A particle in a wavy disc with the harmonics 1, 3 and 6

A hard wall follows (1.5ρ cos t, ρ sin t), with ρ = 1 + 0.15 cos t − 0.1 cos 3t − 0.05 cos 6t. Bound the lowest eigenvalue λ of the continuum −∇² inside.

Bounds, including those on the sums u and v, are rounded outwards (lower ones down, upper ones up). Percentages come from the printed bounds.

The area is 1.52625π, so Faber–Krahn gives λ ≥ 3.789. In polar coordinates, these two sums solve −∇²ψ = k²ψ exactly, for k = 1.98 and 2.09:

u = J₀(1.98r) + 0.46 J₁(1.98r) cos θ + 0.58 J₂(1.98r) cos 2θ − 0.39 J₃(1.98r) cos 3θ + 0.86 J₄(1.98r) cos 4θ + 0.8 J₅(1.98r) cos 5θ − 14 J₆(1.98r) cos 6θ
v = J₀(2.09r) + 0.61 J₁(2.09r) cos θ + 0.51 J₂(2.09r) cos 2θ − 0.39 J₃(2.09r) cos 3θ + 0.95 J₄(2.09r) cos 4θ − 0.88 J₅(2.09r) cos 5θ − 6.5 J₆(2.09r) cos 6θ

Along the part of the wall that symmetry doesn't repeat, with each term rounded to four decimals and left out if that gives zero:

t | r, θ | u on the wall | v on the wall
0° | 1.500, 0.0° | −0.2497 + 0.1611 + 0.2816 − 0.1185 + 0.1101 + 0.0330 − 0.1512 = 0.0664 | −0.3024 + 0.1752 + 0.2477 − 0.1296 + 0.1430 − 0.0455 − 0.0935 = −0.0051
15° | 1.581, 10.1° | −0.3010 + 0.1309 + 0.2643 − 0.1116 + 0.0980 + 0.0261 − 0.0976 = 0.0091 | −0.3452 + 0.1314 + 0.2286 − 0.1209 + 0.1263 − 0.0357 − 0.0601 = −0.0756
30° | 1.642, 21.1° | −0.3332 + 0.1032 + 0.2070 − 0.0619 + 0.0145 − 0.0126 + 0.1445 = 0.0615 | −0.3699 + 0.0943 + 0.1765 − 0.0666 + 0.0186 + 0.0173 + 0.0886 = −0.0412
45° | 1.500, 33.7° | −0.2498 + 0.1340 + 0.1083 + 0.0227 − 0.0776 − 0.0323 + 0.1401 = 0.0454 | −0.3024 + 0.1457 + 0.0952 + 0.0249 − 0.1007 + 0.0446 + 0.0866 = −0.0061
60° | 1.289, 49.1° | −0.0739 + 0.1457 − 0.0375 + 0.0743 − 0.0652 − 0.0071 − 0.0276 = 0.0087 | −0.1397 + 0.1771 − 0.0342 + 0.0830 − 0.0859 + 0.0099 − 0.0173 = −0.0071
75° | 1.155, 68.1° | 0.0626 + 0.0930 − 0.1723 + 0.0631 + 0.0020 + 0.0098 − 0.0238 = 0.0344 | −0.0048 + 0.1176 − 0.1595 + 0.0713 + 0.0026 − 0.0138 − 0.0149 = −0.0015
90° | 1.050, 90.0° | 0.1786 − 0.2147 + 0.0336 + 0.0210 = 0.0185 | 0.1134 − 0.2009 + 0.0449 + 0.0132 = −0.0294
105° | 0.927, 111.9° | 0.3194 − 0.0998 − 0.1317 − 0.0369 + 0.0009 − 0.0036 − 0.0068 = 0.0415 | 0.2601 − 0.1319 − 0.1247 − 0.0423 + 0.0012 + 0.0050 − 0.0043 = −0.0369
120° | 0.888, 130.9° | 0.3644 − 0.1748 − 0.0245 − 0.0305 − 0.0175 + 0.0013 − 0.0033 = 0.1151 | 0.3076 − 0.2323 − 0.0233 − 0.0351 − 0.0236 − 0.0018 − 0.0021 = −0.0106
135° | 1.049, 146.3° | 0.1792 − 0.2184 + 0.0825 − 0.0106 − 0.0236 + 0.0066 + 0.0194 = 0.0351 | 0.1141 − 0.2827 + 0.0772 − 0.0121 − 0.0315 − 0.0093 + 0.0122 = −0.1321
150° | 1.281, 158.9° | −0.0660 − 0.2095 + 0.1941 + 0.0393 + 0.0067 + 0.0044 + 0.0379 = 0.0069 | −0.1321 − 0.2554 + 0.1768 + 0.0440 + 0.0089 − 0.0061 + 0.0237 = −0.1402
165° | 1.363, 169.9° | −0.1416 − 0.2002 + 0.2554 + 0.0853 + 0.0620 − 0.0139 − 0.0439 = 0.0031 | −0.2043 − 0.2363 + 0.2300 + 0.0947 + 0.0813 + 0.0193 − 0.0274 = −0.0427
180° | 1.350, 180.0° | −0.1304 − 0.2069 + 0.2708 + 0.0971 + 0.0791 − 0.0210 − 0.0855 = 0.0032 | −0.1938 − 0.2455 + 0.2443 + 0.1079 + 0.1038 + 0.0292 − 0.0533 = −0.0074

A fine grid with a bound on the second derivative proves u ≥ 0.0015 and v ≤ −0.0012 on the whole wall. As v(0) = 1, a nodal domain of v lies inside, so λ ≤ 2.09² = 4.3681. If u were negative somewhere inside, that nodal domain would have the level 1.98², and so by Faber–Krahn an area of at least 1.475π. For r ≤ 0.25, |Jₘ(x)| ≤ (x/2)ᵐ/m! gives u ≥ J₀(0.495) − 0.133 > 0. The remaining area 1.46375π is too small. So u is positive, and by Barta λ ≥ 1.98² = 3.9204. Linear programs for the coefficients, which must leave a margin for the gaps in the grid, give:

highest order | lower | upper | gap/upper | time
0 | 2.13 | 7.46 | 71% | 0.2 s
1 | 2.52 | 5.29 | 52% | 0.3 s
2 | 3.60 | 4.70 | 23% | 0.4 s
4 | 3.68 | 4.61 | 20% | 0.3 s
7 | 3.98 | 4.33 | 8.1% | 0.5 s
11 | 4.08 | 4.24 | 3.8% | 1.0 s
17 | 4.114 | 4.210 | 2.3% | 1.8 s

The best lower bound, 4.114, beats Faber–Krahn by 8.6%.